Magnetization steps of spins 1/2 on a polyhedron of 12 triangles and 2 quadrilaterals

All 10 sites have spin s = 1/2. H = Σ J Sᵢ·Sⱼ over 22 bonds:
J = 1 on the path 1–2–…–10, 1–4, 1–10, 2–5, 2–7, 2–10, 3–5, 4–9, 4–10, 5–7, 5–9, 6–9, 7–10, 8–10
Bound the lowest energy E(S) of each total spin. With M the total Sᶻ, which M are provably the ground state's in H − hM?

Bounds on E(S) are rounded outwards (lower ones down, upper ones up). Gaps, steps and percentages come from the printed numbers.

The polarized state has E(5) = 22×0.25 = 5.5. A magnon Σ uᵢS⁻ᵢ lowers this by ε if εuᵢ = Σⱼ J sⱼ(uᵢ − uⱼ). Here Σⱼ J sⱼ is 1.5 on {1,3,6,8}, 2.5 on {2,4,7,9} and 3 on {5,10}, which leads to ε(ε − 1)(ε − 3/2)(ε − 2)(ε − 5/2)(ε − 3)(ε − 7/2)(ε − 4)(ε² − (9/2)ε + 4) = 0. The largest ε is 4. Magnons are bosons whose hard cores and SᶻSᶻ repulsion (J > 0) only raise the energy, so E(5 − k) ≥ 5.5 − 4k, and ε is the saturation field. A mode with this ε has u = 1 on {2,4,7,9} and −2 on {5,10}, and 0 elsewhere.

For S = 3, split H − (27/8)M into solvable pieces and their symmetry images, whose minima add up to a lower bound. S(A) sums the spins on the sites A, and a ⊗ b → c gives the sizes of two spins and of their sum. M′ is a piece's own M:
  (3/4) S₂·S(1,3) − (9/8)M′ is least at 1/2 ⊗ 1 → 1/2: (3/4)×(−1) − (9/8)×(1/2) = −21/16; likewise S₄·S(1,3), S₇·S(6,8) and S₉·S(6,8)
  (1/4) S₅·S(3,6) − (3/8)M′ is least at 1/2 ⊗ 1 → 1/2: (1/4)×(−1) − (3/8)×(1/2) = −7/16; likewise S₁₀·S(1,8)
  (1/4) S₅·S(2,3,4,6,7,9) is least at 1/2 ⊗ 3 → 5/2: (1/4)×(−2) = −1/2; likewise S₁₀·S(1,2,4,7,8,9)
  (1/8) S(1,2,10)² − (3/8)M′ is least at spin 1/2: (1/8)×(3/4) − (3/8)×(1/2) = −3/32 [8 images]
  (1/4) S(2,5,7)² − (3/4)M′ is least at spin 1/2: (1/4)×(3/4) − (3/4)×(1/2) = −3/16; likewise S(2,7,10)², S(4,5,9)² and S(4,9,10)²
Bonds in several pieces get their full J: 3/4 + 1/4 = 1 on 1–2; 4×1/4 = 1 on 1–10; 1/2 + 2×1/4 = 1 on 2–5; 2×1/2 = 1 on 2–7 (and bonds equivalent by symmetry). The pieces' fields total 2×9/8 + 3×3/8 = 27/8 on 1, 3, 6, 8; 9/8 + 2×3/4 + 2×3/8 = 27/8 on 2, 4, 7, 9; 2×3/4 + 5×3/8 = 27/8 on 5, 10. Subtract the squares' s(s+1) terms, 9/2. The sum is −4×21/16 − 2×7/16 − 2×1/2 − 8×3/32 − 4×3/16 − 9/2 = −105/8, so at M = S, E(S) ≥ −105/8 + (27/8)S.

A moment bound minimizes ⟨H⟩ requiring only ⟨O†O⟩ ≥ 0 for spin polynomials O of a given degree (at degree 3, scalars and vectors on connected sites), and that S² acts as S(S+1) in the moments used. From degree 2 it also uses two facts about a sector's lowest state: ⟨[H, Sᵢ·Sⱼ×Sₖ]⟩ = 0, and ⟨[O, [H, O]]⟩ ≥ 0 for O = Σ c Sᵢ·Sⱼ. At S = 3 the sizes are 12 (<0.1 s), 121 (0.2 s) and 531 (1 s) moments. Certified bounds on E(S), with the pieces retuned for each S:
S | multiplets | magnons ≥ | pieces ≥ | degree 1 ≥ | degree 2 ≥ | degree 3 ≥ | trial ≤
4 | 9 | 1.500 | 1.166 | −3.558 | 1.499 | 1.499 | 1.500
3 | 35 | −2.500 | −3.000 | −5.843 | −1.635 | −1.621 | −1.620
2 | 75 | −6.500 | −5.500 | −7.478 | −3.595 | −3.427 | −3.338
1 | 90 | −10.500 | −6.500 | −8.497 | −4.863 | −4.791 | −4.788
0 | 42 | −14.500 | −6.500 | −8.960 | −5.101 | −5.023 | −5.022

Relative to the spectrum's width, about 5.5 + 5.022 = 10.522, the worst gaps to the trial energies are 90% for magnons (at S = 0), 21% for pieces (at S = 2), 48% for degree 1 (at S = 4), 2.4% for degree 2 (at S = 2) and 0.85% for degree 3 (at S = 2).

M = S is lowest wherever its trial energy − hS is below the lower bound − hS′ of every other spin S′. That proves these steps below saturation:
  M = 0 between h = 0 and −4.791 + 5.022 = 0.231
  M = 1 between h = −4.788 + 5.023 = 0.235 and −3.427 + 4.788 = 1.361
  M = 2 between h = −3.338 + 4.791 = 1.453 and −1.621 + 3.338 = 1.717
  M = 3 between h = −1.62 + 3.427 = 1.807 and 1.5 + 1.62 = 3.12
  M = 4 between h = 1.5 + 1.621 = 3.121 and 5.5 − 1.5 = 4
The widest of these, at 3/5 of the full M, spans 33% of the saturation field.